Young-diagram inequalities for an SU(4) strip with one site, two triangles and two squares per cell

For each n ∈ ℤ, the site aₙ has four states (colours), P swaps two sites, and

H = Σₙ [P(aₙ, aₙ₊₁) + P(aₙ, aₙ₊₂) + P(aₙ, aₙ₊₄)].

Bound the ground-state energy per site, e, in exact rationals.

Bounds are rounded outwards (lower ones down, upper ones up), but values after ≈ are rounded to the nearest. The gap and percentages come from the printed bounds.

Averaged over n, let x = ⟨P(aₙ, aₙ₊₁)⟩, y = ⟨P(aₙ, aₙ₊₂)⟩ and z = ⟨P(aₙ, aₙ₊₄)⟩, so that e = x + y + z. A block here is two groups of sites, with one coupling inside each and one between them. The sum P(A) of all swaps in a group equals Σ(column − row) over the boxes of its Young diagram, which has at most four rows and is written by row lengths. The swaps across are P(A; B) = P(A ∪ B) − P(A) − P(B), and α⊗β → γ gives the diagrams of A, B and A ∪ B. A block's lowest level is a linear inequality on the means, and a linear program combines these.

Single bonds give x ≥ −1, y ≥ −1 and z ≥ −1, so e ≥ −1 − 1 − 1 = −3. Such blocks of three or four gain nothing in x, y and z alone.

Blocks of up to five sites:
- 2P(a₁, a₄, a₇; a₃, a₅) − P(a₃, a₅) is least for [111]⊗[2] → [2111], at 2(−5 + 3 − 1) − 1 = −7, tied with [21]⊗[11] → [2111] and [21]⊗[2] → [221], so 4x + 3y + 4z ≥ −7 (the last optimum had −11).
- P(a₁, a₃, a₇, a₉; a₅) is least for [211]⊗[1] → [2111], at −5 + 2 = −3, so y + z ≥ −3/2 (was −2).
- 2P(a₁, a₅; a₃) − P(a₁, a₅) is least for [11]⊗[1] → [111], at 2(−3 + 1) − (−1) = −3, tied with [2]⊗[1] → [21], so 4y − z ≥ −3.
Then e = (1/4)(4x + 3y + 4z) + (1/20)(y + z) + (1/20)(4y − z) ≥ −7/4 − 3/40 − 3/20 = −79/40 = −1.975. An optimal point is x = −19/40, y = −9/10, z = −3/5.

Blocks of six sites:
- P(a₁, a₃, a₄, a₆; a₂, a₅) is least for [211]⊗[2] → [2211], at −5 + 2 − 1 = −4, tied with [22]⊗[11] → [2211], [22]⊗[2] → [222] and [31]⊗[11] → [3111], so 2x + y + z ≥ −2 (was −49/20).
- P(a₁, a₃, a₄, a₇, a₉; a₅) is least for [221]⊗[1] → [2211], at −5 + 2 = −3, tied with [311]⊗[1] → [3111], so x + 2y + 2z ≥ −3 (was −139/40).
Then e = (1/3)(2x + y + z) + (1/3)(x + 2y + 2z) ≥ −2/3 − 1 = −5/3 ≈ −1.6667. An optimal point is x = −1/3, y = −13/15, z = −7/15.

All two-group blocks of up to six among nine consecutive sites, with 8 unknowns, stay at −5/3.

From above, take products of antisymmetrized blocks. A swap is −1 inside one, and between blocks its mean is the chance of equal colours. Periods of 1, 2, 3 and 4 sites were searched.
- Single sites, repeated every three sites: give colour 1 to a₁, colour 2 to a₂ and colour 3 to a₃. Then x = 0, y = 0 and z = 0, so e ≤ 0.
- Pairs: nothing lower was found.
- Up to four sites, repeated every four sites: antisymmetrize a₁a₂a₃a₄ in a singlet. Then x = (−3×1 + 1/4)/4 = −11/16, y = (−2×1 + 2×1/4)/4 = −3/8 and z = 1/4, so e ≤ −13/16 = −0.8125.

Numerically, weighted clusters of 8 sites certify e ≥ −1.848 (5 s), and a matrix-product state of bond dimension 32 certifies e ≤ −1.037 (6 s). The gap between the rational bounds −5/3 and −13/16 is 0.854, about 48% of the best upper bound's depth below the infinite-temperature energy of 0.75.

The matrix-product state has x = −0.339, y = −0.607 and z = −0.092 (uncertified).

With coupling J on the z bonds, e = x + y + Jz. Other blocks then matter too:
- P(a₁, a₂, a₄, a₅; a₃) is least for [211]⊗[1] → [2111], at −5 + 2 = −3, so x + y ≥ −3/2.

J | optimal x, y, z | e ≥
0 to 3/8 | −5/6, −2/3, 1/3 | −3/2 + (1/3)J
3/8 to 1 | −1/3, −13/15, −7/15 | −6/5 − (7/15)J
1 to 4 | −1/3, −1/3, −1 | −2/3 − J